The order of the low levels of He₂H₃⁵⁺ (square pyramid, R = 1.5 bohr)

Two electrons move in the continuum around fixed nuclei: H(1) is the apex of a square pyramid with every edge R, and He(1), H(2), He(2) and H(3) go round its base, where R = 1.5. In atomic units Ĥ = h₁ + h₂ + 1/r₁₂, with h = −∇²/2 − 1/r_H(1) − 2/r_He(1) − 1/r_H(2) − 2/r_He(2) − 1/r_H(3). Energies omit the nuclear repulsion, 2·1/1.5 + 6·2/1.5 + 1/2.1213 + 4/2.1213 ≈ 11.690. The point group is C2v, with H(1) at (0, 0, 0.91), He(1) at (1.06, 0, −0.15) and H(2) at (0, 1.06, −0.15) and the others placed by symmetry. Levels are numbered 1¹A₁, 2¹A₁, … in each sector. How much of their order can be proved?

Bounds are rounded outwards (lower ones down, upper ones up). Gaps come from the printed numbers.

The states of h below −1.11 are counted by the eigenvalues above 1 of its Birman–Schwinger kernel. Expanding that in 1925 Sturmians, with a bound on the rest, shows that eigenvalue number 30 is at most 0.983, so there are only 29: 12×a₁ + 7×b₁ + 7×b₂ + 3×a₂. Gaussian orbitals |i⟩ approximate those, and 3×b₁ + 3×b₂ + 4×a₁ + a₂ more allow for correlation. Bounds on their residuals prove h ≥ Σ eᵢ|i⟩⟨i| − 1.11(1 − P), where P projects on all 40. These are the main ones used below, with their radius about the centre of charge, their mean inverse distance from each kind of centre (which shows where they sit) and their e:

orbital | √⟨r²⟩ | ⟨1/r_H(1)⟩ | ⟨1/r_He(1)⟩ | ⟨1/r_H(2)⟩ | e
1a₁ | 1.08 | 0.88 | 1.11 | 0.81 | −5.420
1b₁ | 1.27 | 0.68 | 1.36 | 0.67 | −4.743
1b₂ | 1.39 | 0.69 | 0.67 | 1.03 | −3.718
2a₁ | 1.37 | 1.30 | 0.82 | 0.65 | −3.624
3a₁ | 1.5 | 0.62 | 0.86 | 0.84 | −3.197
4a₁ | 2.1 | 0.59 | 0.57 | 0.61 | −2.613
1a₂ | 1.9 | 0.54 | 0.63 | 0.60 | −2.461

Without repulsion a configuration has its bare energy, the sum of its e. A state with an electron outside P is only known to lie above −5.420 − 1.11 = −6.530, a ceiling on every bound from these orbitals. Bazley's projection restores part of the repulsion: by Cauchy–Schwarz, 1/r₁₂ is at least the operator that is (Q r₁₂ Q)⁻¹ on a set Q of configurations and 0 elsewhere, so that replacement lowers every level. Here Q holds all 1600 products, and the true Ĥ in the same space gives upper bounds (47 s). Each gap is relative to the level's distance below the one-electron ion at −5.418.

level | leading configuration (uncertified) | its bare energy | lower | upper | gap
1¹A₁ | (1a₁)² 95% | −5.420 − 5.420 = −10.840 | −10.031 | −10.002 | 0.63%
1³B₁ | 1a₁ 1b₁ over 99% | −5.420 − 4.743 = −10.163 | −9.603 | −9.594 | 0.22%
1¹B₁ | 1a₁ 1b₁ 95% | −5.420 − 4.743 = −10.163 | −9.132 | −9.063 | 1.9%
2¹A₁ | (1b₁)² 77% | −4.743 − 4.743 = −9.486 | −8.699 | −8.655 | 1.4%
1³B₂ | 1a₁ 1b₂ 99% | −5.420 − 3.718 = −9.138 | −8.534 | −8.520 | 0.45%
1³A₁ | 1a₁ 2a₁ 99% | −5.420 − 3.624 = −9.044 | −8.425 | −8.409 | 0.53%
1¹B₂ | 1a₁ 1b₂ 97% | −5.420 − 3.718 = −9.138 | −8.377 | −8.339 | 1.3%
3¹A₁ | 1a₁ 2a₁ 80% | −5.420 − 3.624 = −9.044 | −8.222 | −8.168 | 2.0%
2³A₁ | 1a₁ 3a₁ 98% | −5.420 − 3.197 = −8.617 | −8.004 | −7.978 | 1.0%
4¹A₁ | 1a₁ 3a₁ 81% | −5.420 − 3.197 = −8.617 | −7.856 | −7.775 | 3.4%
1³A₂ | 1b₁ 1b₂ 98% | −4.743 − 3.718 = −8.461 | −7.853 | −7.838 | 0.62%
1¹A₂ | 1b₁ 1b₂ 92% | −4.743 − 3.718 = −8.461 | −7.851 | −7.833 | 0.75%
2³B₁ | 1b₁ 2a₁ 98% | −4.743 − 3.624 = −8.367 | −7.781 | −7.766 | 0.64%
2¹B₁ | 1b₁ 2a₁ 78% | −4.743 − 3.624 = −8.367 | −7.695 | −7.670 | 1.1%
3³A₁ | 1a₁ 4a₁ 97% | −5.420 − 2.613 = −8.033 | −7.537 | −7.525 | 0.57%
5¹A₁ | 1a₁ 4a₁ 92% | −5.420 − 2.613 = −8.033 | −7.467 | −7.438 | 1.4%
3³B₁ | 1b₁ 3a₁ 85% | −4.743 − 3.197 = −7.940 | −7.379 | −7.358 | 1.1%
2³A₂ | 1a₁ 1a₂ 97% | −5.420 − 2.461 = −7.881 | −7.346 | −7.328 | 0.94%

The same calculation puts every other level at −7.298 or above, so exactly 9·1 + 9·3 = 36 states lie lower, counting each level's spin and spatial degeneracy. The proved order is 1¹A₁ < 1³B₁ < 1¹B₁ < 2¹A₁ < 1³B₂ < 1³A₁ < 1¹B₂ < 3¹A₁ < 2³A₁ < {4¹A₁, 1³A₂, 1¹A₂, 2³B₁} < 2¹B₁ < 3³A₁ < 5¹A₁ < 3³B₁ < 2³A₂, with chains of overlapping enclosures in braces. Within braces, 1³A₂ and 1¹A₂ lie below 2³B₁. Repulsion puts 1³A₁ below 1¹B₂, although 1a₁ 2a₁ starts 0.094 above 1a₁ 1b₂.

Separate Temple–Lehmann bounds with correlated Gaussians, listed only where they beat Bazley's and at least halve the gap, narrow 1¹A₁ to [−10.0051667, −10.0051260], 1³B₁ to [−9.5945623, −9.5945468], 1¹B₁ to [−9.0701217, −9.0700803], 1³A₁ to [−8.4146, −8.4107] and 2³A₁ to [−7.9875, −7.9813].

Where one configuration makes up at least half of both a triplet and a singlet of the same symmetry, the best of these enclosures test Hund's rule. The means are those of the pure configuration in each spin:

configuration | levels | ⟨r₁₂⟩ | ⟨1/r₁₂⟩ | singlet − triplet | lower level
1a₁ 1b₁ | 1³B₁, 1¹B₁ | 1.93, 1.10 | 0.578, 1.21 | [0.5244251, 0.5244820] | triplet
1a₁ 1b₂ | 1³B₂, 1¹B₂ | 1.80, 1.48 | 0.630, 0.859 | [0.143, 0.195] | triplet
1a₁ 2a₁ | 1³A₁, 3¹A₁ | 1.75, 1.49 | 0.648, 0.900 | [0.1887, 0.2466] | triplet
1a₁ 3a₁ | 2³A₁, 4¹A₁ | 1.76, 1.64 | 0.651, 0.841 | [0.1253, 0.2125] | triplet
1b₁ 1b₂ | 1³A₂, 1¹A₂ | 1.78, 1.76 | 0.638, 0.693 | [−0.013, 0.020] | undecided
1b₁ 2a₁ | 2³B₁, 2¹B₁ | 1.87, 1.64 | 0.614, 0.822 | [0.071, 0.111] | triplet
1a₁ 4a₁ | 3³A₁, 5¹A₁ | 2.19, 2.12 | 0.532, 0.652 | [0.058, 0.099] | triplet